Ranking eight arrangements of He₅⁸⁺ at R = 1.25 bohr

Two electrons (three for doublets and quartets) move in the continuum around fixed charges Z = 2, 2, 2, 2 and 2. In atomic units Ĥ is the sum of h = −∇²/2 − ΣZ/r for each electron and the Coulomb energies among the electrons and among the centres. With R = 1.25, the shapes are:
(a) He(1), He(2), He(3), He(4) and He(5) lie on a line in that order, with spacing R (D∞h)
(b) He(1) and He(2) are the poles of a trigonal bipyramid with every edge R, and He(3), He(4) and He(5) go round its equator (D3h)
(c) He(2), He(3), He(4) and He(5) go round a square, at a distance R from He(1) at its centre (D4h, in the xy plane, with He(2) at (1.25, 0, 0))
(d) He(1) is the apex of a square pyramid with every edge R, and He(2), He(3), He(4) and He(5) go round its base (C4v, with He(2) at (0.88, 0, −0.18))
(e) He(1), He(2), He(3), He(4) and He(5) go round a regular pentagon of side R (D5h)
(f) He(2), He(3), He(4) and He(5) form a regular tetrahedron, at a distance R from He(1) at its centre (Td)
(g) the equilateral triangles He(1)–He(2)–He(3) and He(1)–He(4)–He(5), of side R, point in opposite directions from He(1), in one plane, with He(2) on the same side as He(4) (D2h, in the xy plane, with He(1) at (0, 0, 0) and He(2) at (−1.08, 0.63, 0))
(h) the equilateral triangles He(1)–He(2)–He(3) and He(1)–He(4)–He(5), of side R, point in opposite directions from He(1), in perpendicular planes (D2d, with He(2) at (0.44, −0.44, 1.08))
How are their lowest singlets, triplets, doublets and quartets ordered?

Bounds are rounded outwards (lower ones down, upper ones up). Widths come from the printed bounds.

Each shape's own Coulomb energy, and certified bounds on its lowest one-electron levels, are:

shape | centres' energy | lower bounds on the levels of h
(a) | 4·4/1.25 + 3·4/2.5 + 2·4/3.75 + 4/5 ≈ 20.533 | 1σg −7.074, 1σu −6.467, 2σg −5.809
(b) | 9·4/1.25 + 4/2.041 ≈ 30.760 | 1a₁′ −9.663, 1a₂″ −7.647, 1e′ −7.381
(c) | 4·4/1.25 + 4·4/1.7678 + 2·4/2.5 ≈ 25.051 | 1a₁g −8.461, 1eu −6.728, 1b₁g −5.948
(d) | 8·4/1.25 + 2·4/1.768 ≈ 30.125 | 1a₁ −9.464, 1e −7.552, 2a₁ −7.134
(e) | 5·4/1.25 + 5·4/2.0225 ≈ 25.889 | 1a₁′ −8.201, 1e₁′ −7.159, 1e₂′ −5.747
(f) | 4·4/1.25 + 6·4/2.0412 ≈ 24.558 | 1a₁ −8.417, 1t₂ −6.461, 2a₁ −5.559
(g) | 6·4/1.25 + 2·4/2.165 + 2·4/2.5 ≈ 26.095 | 1ag −8.547, 1b₃u −7.339, 1b₂u −6.315
(h) | 6·4/1.25 + 4·4/2.3385 ≈ 26.042 | 1a₁ −8.545, 1b₂ −7.342, 2a₁ −6.162

The electrons' repulsion is positive, so filling those levels gives a lower bound, called bare. Bazley's bound restores part of the repulsion, by the Cauchy–Schwarz inequality 1/r₁₂ ≥ (Q r₁₂ Q)⁻¹ on a set Q of orbital pairs. Correlated Gaussians give the upper bound. If that lies below Bazley's bound ρ on the next level of the same symmetry (or a later one, if several are treated together), their residual, weighted by the inverse kinetic energy, gives a third lower bound (Temple and Lehmann). The lowest singlet has no node and so is totally symmetric, while for other spins the lower bounds are taken over every symmetry and Gaussians are tried in the likeliest. The leading configurations' weights are uncertified. Energies below include the centres' own, unrounded. Each enclosure's width is divided by the difference between the table's highest and lowest upper bounds, and braces group overlapping enclosures.

singlet | lowest found | bare | Bazley | best enclosure | width
(a) | ¹Σg⁺ (1σg)² 88% | 6.385 | 7.231 | [7.264717, 7.264913] | 0.0037%
(b) | ¹A₁′ (1a₁′)² 98% | 11.433 | 12.520 | [12.576809, 12.577302] | 0.0093%
(c) | ¹A₁g (1a₁g)² 96% | 8.128 | 9.221 | [9.2899684, 9.2900276] | 0.0011%
(d) | ¹A₁ (1a₁)² 98% | 11.197 | 12.252 | [12.3068464, 12.3069279] | 0.0015%
(e) | ¹A₁′ (1a₁′)² 97% | 9.486 | 10.343 | [10.3693096, 10.3693365] | 0.00051%
(f) | ¹A₁ (1a₁)² 97% | 7.723 | 8.844 | [8.907904, 8.908214] | 0.0058%
(g) | ¹Ag (1ag)² 96% | 9.001 | 10.040 | [10.101188, 10.101446] | 0.0049%
(h) | ¹A₁ (1a₁)² 96% | 8.951 | 9.993 | [10.060818, 10.060999] | 0.0034%

So (a) < (f) < (c) < (h) < (g) < (e) < (d) < (b), with (a) the lowest of these by at least 1.642991. Of 28 comparisons with the upper bounds, the bare bounds settle 21, Bazley's 27 and the best 28. Without the centres' energy the order is (b) < (d) < (g) < (h) < (c) < (f) < (e) < (a).

triplet | lowest found | bare | Bazley | best enclosure | width
(a) | ³Σu⁺ 1σg 1σu 98% | 6.992 | 7.502 | [7.510098, 7.510213] | 0.0017%
(b) | ³A₂″ 1a₁′ 1a₂″ over 99% | 13.449 | 14.197 | [14.2174913, 14.2175499] | 0.00087%
(c) | ³Eu 1a₁g 1eu 99% | 9.861 | 10.547 | [10.567088, 10.567439] | 0.0052%
(d) | ³E 1a₁ 1e over 99% | 13.109 | 13.856 | [13.879800, 13.880199] | 0.0059%
(e) | ³E₁′ 1a₁′ 1e₁′ over 99% | 10.528 | 11.148 | [11.1574136, 11.1574816] | 0.0010%
(f) | ³T₂ 1a₁ 1t₂ over 99% | 9.679 | 10.381 | [10.394176, 10.394332] | 0.0023%
(g) | ³B₃u 1ag 1b₃u 99% | 10.209 | 10.862 | [10.873571, 10.873742] | 0.0025%
(h) | ³B₂ 1a₁ 1b₂ 99% | 10.154 | 10.807 | [10.829082, 10.829196] | 0.0017%

So (a) < (f) < (c) < (h) < (g) < (e) < (d) < (b), with (a) the lowest of these by at least 2.883963. Of 28 comparisons with the upper bounds, the bare bounds settle 18, Bazley's 28 and the best 28. Without the centres' energy the order is (b) < (d) < (g) < (h) < (e) < (c) < (f) < (a).

doublet | lowest found | bare | Bazley | best enclosure | width
(d) | ²E | 3.645 | 6.330 | [6.4266, 6.4512] | 0.97%
(f) | ²T₂ | 1.262 | 3.828 | [3.8459, 3.9200] | 2.9%
(h) | ²B₂ | 1.609 | 4.089 | [4.1640, 4.2111] | 1.9%

No doublet was sought for (a), (b), (c), (e) or (g). For the others (f) < (h) < (d), with (f) the lowest of these by at least 0.2440. Of 3 comparisons with the upper bounds, the bare bounds settle 0, Bazley's 3 and the best 3. Without the centres' energy the order is (d) < (h) < (f).

quartet | lowest found | bare | Bazley | best enclosure | width
(d) | ⁴A₂ | 5.557 | 7.797 | [7.8503, 7.8631] | 0.48%
(f) | ⁴T₁ | 3.218 | 5.171 | [5.1778, 5.1997] | 0.82%
(h) | ⁴B₂ | 3.992 | 5.942 | [5.967, 6.0196] | 2.0%

No quartet was sought for (a), (b), (c), (e) or (g). For the others (f) < (h) < (d), with (f) the lowest of these by at least 0.7673. Of 3 comparisons with the upper bounds, the bare bounds settle 1, Bazley's 3 and the best 3. Without the centres' energy the order is (d) < (h) < (f).